Weighted clusters for the spin-1/2 Heisenberg model on a partly triangle-decorated trellis lattice, J = (0.2, 0.5, 0.5, 1)

Spins 1/2 sit on the infinite trellis lattice with an extra site joined to both ends of each bond of one kind. Its 2D cell has four sites (A1, A2, B1, B2), and A1(1,0) is A1 shifted by (1,0) cells. Each cell's nine bonds form four symmetry classes:
class 1, J₁ = 0.2: A1–A1(1,0), A2–A2(1,0) (original bonds, making chains)
class 2, J₂ = 0.5: A1–B2, A1–B2(1,0), A2–B1, A2–B1(1,0) (making chains)
class 3, J₃ = 0.5: A1–A2, A1–A2(1,0) (original bonds, making chains)
class 4, J₄ = 1: A1–A2(0,1) (original bonds, making dimers)
H = Σ J Sᵢ·Sⱼ counts each bond once, with ħ = 1. Bound the ground-state energy per site, e.

Bounds are rounded outwards (lower ones down, upper ones up). Unless stated otherwise, gaps and percentages come from the printed numbers.

Let c₁, c₂, c₃, c₄ be the means of ⟨S·S⟩ over each class. Then e = 0.1 c₁ + 0.5 c₂ + 0.25 c₃ + 0.25 c₄. Adding angular momenta shows 2c₂ + c₃ + c₄ ≥ −3/2 on a four-arm star (A1, A2, B2, A2(0,1), B2(1,0)), c₁ + 2c₂ + c₄ ≥ −3/2 on a four-arm star (A1, B2, A1(1,0), A2(0,1), B2(1,0)) and 2c₂ + 2c₃ + c₄ ≥ −7/4 on a five-arm star (A1, A2, B2, A2(1,0), A2(0,1), B2(1,0)). Multiplying by 0.05, 0.1 and 0.1 and summing gives e ≥ −0.4000.

Any state bounds e from above. These repeat a unit along the given cell vectors, perhaps with commuting or disjoint gates on top, so that interval arithmetic can evaluate them on the infinite lattice.
optimized unit | repeated by | e ≤
four unentangled spins | (1,0) (0,1) | −0.225 + 10⁻⁶
four spins with 9 commuting gates exp(−iθSᶻSᶻ), one a bond, in local axes | (1,0) (0,1) | −0.3036
one 16-site cluster | (2,0) (0,2) | −0.2966
one 16-site cluster joined by three 4-site gates | (3,−1) (1,1) | −0.3096

For Anderson's cluster bound, spread one cell's total couplings, 0.4 for c₁, 2 for c₂, 1 for c₃ and 1 for c₄, over the matching terms in a cluster, to make an operator W. Averaged over its symmetry copies, ⟨W⟩ = 4e in the ground state, so e ≥ λ/4 for its lowest eigenvalue λ. The weights can be tuned, and other terms added with weights that cancel over equivalent places, since neither changes that average. These are six of 50 clusters tried with tuned weights, each the best trade-off of bound and simplicity in its size range, except V, picked as a weaker contrast:
I, a class-2 bond with five of its six neighbours: A1, B2, A1(−1,0), A2, A2(1,0), B2(1,0), A2(0,1)
II, A1 with its seven neighbours: A1, A2(0,1), A2, A2(1,0), A1(1,0), A1(−1,0), B2, B2(1,0)
III, A1 with its seven neighbours and three further sites: A1, A2(0,1), A2, A2(1,0), B1(1,0), A1(1,0), A1(−1,0), B2, B2(1,0), B1(0,1), B1(1,1)
IV, B1 with its two neighbours and ten further sites: B1, A2, A2(−1,0), A1(−1,0), A1(0,−1), A1(−1,−1), B2(0,−1), A1, A1(−2,0), A2(1,0), A2(−2,0), B1(1,0), B1(−1,0)
V, a class-1 bond with nine of its ten neighbours and two further sites: A1, A1(1,0), A2(1,0), A2(0,1), A2(1,1), B1(1,1), A2, A2(2,0), A1(−1,0), A1(2,0), B2, B2(2,0), A1(0,1)
VI, a class-4 bond with its twelve neighbours and two further sites: A1, A2(0,1), A2, A1(0,1), A2(1,0), A1(−1,1), B1(1,0), B2(0,1), A1(1,0), A1(−1,0), A2(1,1), A2(−1,1), B2, B1(0,1), B2(1,0), B1(1,1)

The table has certified lower bounds on e, with the number of free weights in brackets. The gap is from a row's best bound to the best trial state's energy, relative to that energy's magnitude, 0.3096.
cluster | sites | bonds by class | equal weights | tuned weights | added pair terms | added four-site terms | gap | seconds
I | 7 | 2+3+3+1 | −0.3925 | −0.3367 (5) | −0.3360 (9) | −0.3359 (30) | 8.5% | 0.2
II | 8 | 3+4+4+1 | −0.4206 | −0.3358 (3) | none free | −0.3357 (4) | 8.4% | 0.2
III | 11 | 3+8+4+1 | −0.3935 | −0.3345 (5) | −0.3333 (10) | −0.3331 (41) | 7.6% | 4
IV | 13 | 6+8+6+2 | −0.3745 | −0.3302 (8) | −0.3286 (18) | not run | 6.1% | 2
V | 13 | 6+6+8+2 | −0.3954 | −0.3590 (8) | −0.3579 (18) | not run | 16% | 3
VI | 16 | 6+12+8+3 | −0.3675 | −0.3298 (5) | −0.3279 (9) | not run | 5.9% | 21
On VI, tuned weights close 65% of the gap from −0.3675 and added pair terms 3.3%. The 11 sites of III beat the 13 of V by 0.0248.

Number the sites of IV from 1 to 13. Each row's terms share its weight evenly.
for | terms | equal weight | mean in a ground state of that W | tuned weight
c₁ | 2–3 | 1/15 | 0.123 | −0.213
c₁ | 2–10, 3–11 | 2/15 | 0.144 | 0.176
c₁ | 4–8, 4–9 | 2/15 | 0.183 | 0.197
c₁ | 5–6 | 1/15 | 0.149 | 0.24
c₂ | 1–2, 1–3 | 0.5 | −0.308 | 0.904
c₂ | 2–12, 3–13 | 0.5 | −0.237 | 0.843
c₂ | 5–7, 6–7 | 0.5 | −0.392 | 0.142
c₂ | 10–12, 11–13 | 0.5 | −0.547 | 0.111
c₃ | 2–4, 3–4 | 1/3 | −0.250 | 0.473
c₃ | 2–8, 3–9 | 1/3 | −0.232 | 0.524
c₃ | 8–10, 9–11 | 1/3 | −0.441 | 0.003
c₄ | 2–5, 3–6 | 1 | −0.509 | 1
Equal weights let c₂ be −0.547 on 10–12 but −0.237 on the equivalent 2–12. Tuning gives these two terms the weights 0.056 and 0.42, and both means become −0.350 in a mixture of the tuned W's lowest states. For total Sᶻ = 3/2, 5/2, 7/2, 9/2, 11/2, W's lowest levels are −1.3207, −1.3207, −1.3207, −1.2440, −0.1590, and no other sector goes below the least of them. With these rounded weights, interval Cholesky factorization proves W ≥ −1.3208, so e ≥ −0.3302.

That optimum still tells apart operators that the lattice makes equivalent. Added terms equalize the sets (a), (b) and (c) in turn, each the best of up to four tried, using four of the ten further free weights.
set | added terms | mean just before its turn | weight
(a) | S·S on 1–5, 1–6 | 0.220 | 0.209
(a) | S·S on 2–7, 3–7 | 0.217 | −0.523
(a) | S·S on 5–12, 6–13 | 0.237 | 0.314
(b) | S·S on 1–10, 1–11 | −0.239 | −0.071
(b) | S·S on 2–13, 3–12 | −0.175 | 0.071
(c) | S·S on 2–11, 3–10 | 0.158 | −0.021
(c) | S·S on 8–9 | 0.221 | 0.021
The twelve earlier weights are now 0.063, 0.031, 0.202, 0.104, 0.934, 0.875, 0.129, 0.062, 0.471, 0.528, 0.001, 1. With this rounding, W ≥ −1.3166, so e ≥ −0.3292, a gain of 0.001. With unrounded weights, the three steps bring 43%, 38% and 19% of the gain. The table's −0.3286 comes from a separate certificate, with all 18 free weights tuned to seven decimals.

The best lower bound is the table's entry for VI with added pair terms, whose certificate isn't printed. So −0.3279 ≤ e ≤ −0.3096, which is 0.0846 to 0.1029 below the unentangled state's −0.225. Diagonalizing 20 sites with periods (3,−1) (2,1) gives an uncertified −0.3225.
uncertified mean | optimum of cluster VI | best trial state | difference × coefficient in e
c₁ | 0.1750 | 0.1608 | −0.0014
c₂ | −0.3556 | −0.3385 | 0.0086
c₃ | −0.2498 | −0.2096 | 0.0101
c₄ | −0.4202 | −0.4162 | 0.0010
The last column adds up to 0.0183, which is cluster VI's gap.

Retuning cluster IV, without added terms, at other values of J₂ gives these bounds, beside its uncertified means:
J₂ | e ≥ | c₁ | c₂ | c₃ | c₄
−0.1 | −0.2244 | −0.01 | 0.13 | −0.20 | −0.64
0.1 | −0.2235 | −0.02 | −0.13 | −0.20 | −0.64
0.3 | −0.2664 | 0.11 | −0.28 | −0.24 | −0.53
0.7 | −0.4042 | 0.18 | −0.39 | −0.24 | −0.37
0.9 | −0.4838 | 0.19 | −0.41 | −0.22 | −0.32
1.3 | −0.6518 | 0.20 | −0.43 | −0.20 | −0.26
Used as a trial state at another J₂, the original ground state has energy e + (c₂)(J₂ − 0.5), which can't be below that row's bound. Since e ≤ −0.3096, J₂ = 1.3 gives c₂ ≥ (−0.6518 + 0.3096)/0.8 ≥ −0.428 and J₂ = 0.3 gives c₂ ≤ (−0.2664 + 0.3096)/(−0.2) ≤ −0.216.